Anticommutation bounds for the Kitaev model on a trivalent cage of 2 triangles, 3 quadrilaterals, 2 pentagons and 2 heptagons

With Pauli matrices X, Y, Z on 14 sites, H is the sum of
−XᵢXⱼ on i–j = 1–2, 3–4, 5–6, 7–8, 9–10, 11–12, 13–14
−YᵢYⱼ on i–j = 1–6, 2–3, 4–9, 5–8, 7–11, 10–14, 12–13
−ZᵢZⱼ on i–j = 1–3, 2–13, 4–5, 6–7, 8–9, 10–11, 12–14
Bound its lowest eigenvalue E₀.

Bounds are rounded outwards (lower ones down, upper ones up). Percentages come from the printed bounds.

The 21 terms alone give E₀ ≥ −21×1 = −21. If strings P anticommute in pairs, (Σ cP)² = Σ c². Split H into such groups, and add up their minima:
  −X₁X₂ − Y₂Y₃ − Z₁Z₃ ≥ −√3
  −X₃X₄ − Y₄Y₉ − Z₄Z₅ ≥ −√3
  −X₅X₆ − Y₁Y₆ − Z₆Z₇ ≥ −√3
  −X₇X₈ − Y₅Y₈ − Z₈Z₉ ≥ −√3
  −X₉X₁₀ ≥ −1
  −X₁₁X₁₂ − Y₇Y₁₁ − Z₁₀Z₁₁ ≥ −√3
  −X₁₃X₁₄ − Y₁₂Y₁₃ − Z₂Z₁₃ ≥ −√3
  −Y₁₀Y₁₄ − Z₁₂Z₁₄ ≥ −√2
So E₀ ≥ −6×√3 − 1 − √2 ≥ −12.807.

Halving some terms between two groups does better:
  −0.5X₁X₂ − 0.5Y₁Y₆ − 0.5Z₁Z₃ ≥ −√0.75
  −0.5X₁X₂ − 0.5Y₂Y₃ − 0.5Z₂Z₁₃ ≥ −√0.75
  −0.5X₃X₄ − 0.5Y₂Y₃ − 0.5Z₁Z₃ ≥ −√0.75
  −0.5X₃X₄ − 0.5Y₄Y₉ − 0.5Z₄Z₅ ≥ −√0.75
  −0.5X₅X₆ − 0.5Y₁Y₆ − 0.5Z₆Z₇ ≥ −√0.75
  −0.5X₅X₆ − 0.5Y₅Y₈ − 0.5Z₄Z₅ ≥ −√0.75
  −0.5X₇X₈ − 0.5Y₅Y₈ − 0.5Z₈Z₉ ≥ −√0.75
  −0.5X₇X₈ − 0.5Y₇Y₁₁ − 0.5Z₆Z₇ ≥ −√0.75
  −0.5X₉X₁₀ − 0.5Y₄Y₉ − 0.5Z₈Z₉ ≥ −√0.75
  −0.5X₉X₁₀ − 0.5Y₁₀Y₁₄ − 0.5Z₁₀Z₁₁ ≥ −√0.75
  −0.5X₁₁X₁₂ − 0.5Y₇Y₁₁ − 0.5Z₁₀Z₁₁ ≥ −√0.75
  −0.5X₁₁X₁₂ − 0.5Y₁₂Y₁₃ − 0.5Z₁₂Z₁₄ ≥ −√0.75
  −0.5X₁₃X₁₄ − 0.5Y₁₀Y₁₄ − 0.5Z₁₂Z₁₄ ≥ −√0.75
  −0.5X₁₃X₁₄ − 0.5Y₁₂Y₁₃ − 0.5Z₂Z₁₃ ≥ −√0.75
So E₀ ≥ −14×√0.75 ≥ −12.125.

From above, take a stabilizer state with Y₁Y₆ = Y₂Y₃ = Y₇Y₁₁ = Y₁₀Y₁₄ = Y₁₂Y₁₃ = Z₄Z₅ = Z₈Z₉ = +1. The other 14 terms average 0, as each anticommutes with one of these (X₁X₂ with Y₁Y₆, X₃X₄ with Y₂Y₃, X₅X₆ with Y₁Y₆, X₇X₈ with Y₇Y₁₁, X₉X₁₀ with Y₁₀Y₁₄, X₁₁X₁₂ with Y₇Y₁₁, X₁₃X₁₄ with Y₁₀Y₁₄, Y₄Y₉ with Z₄Z₅, …). So E₀ ≤ −7×1 = −7.

A Lanczos vector on 16,384 states certifies E₀ ≤ −11.04694. Relative to that upper bound, the groups are 9.8% off and the stabilizer state 37%. A moment bound minimizes ⟨H⟩ requiring only ⟨O†O⟩ ≥ 0, for O in the span of 1 and:
  the 42 single Paulis (21 moments after symmetry): no gain over −21
  the 21 terms, knowing only which anticommute (Lovász): E₀ ≥ −12.125, 9.8% off
  the terms, with their true products (189 moments): E₀ ≥ −12.125, 9.8% off
  + all strings on a site or bond (314 moments, 0.2 s): E₀ ≥ −12.125, 9.8% off
  + products of touching terms (879 moments, 0.6 s): E₀ ≥ −11.337, 2.6% off
  + products of any two terms (3684 moments, 19 s): E₀ ≥ −11.215, 1.5% off

Uncertified means of each type of term:
term | Lovász | last relaxation | a ground state
XX | 0.577 | 0.517 | 0.497
YY | 0.577 | 0.532 | 0.494
ZZ | 0.577 | 0.553 | 0.587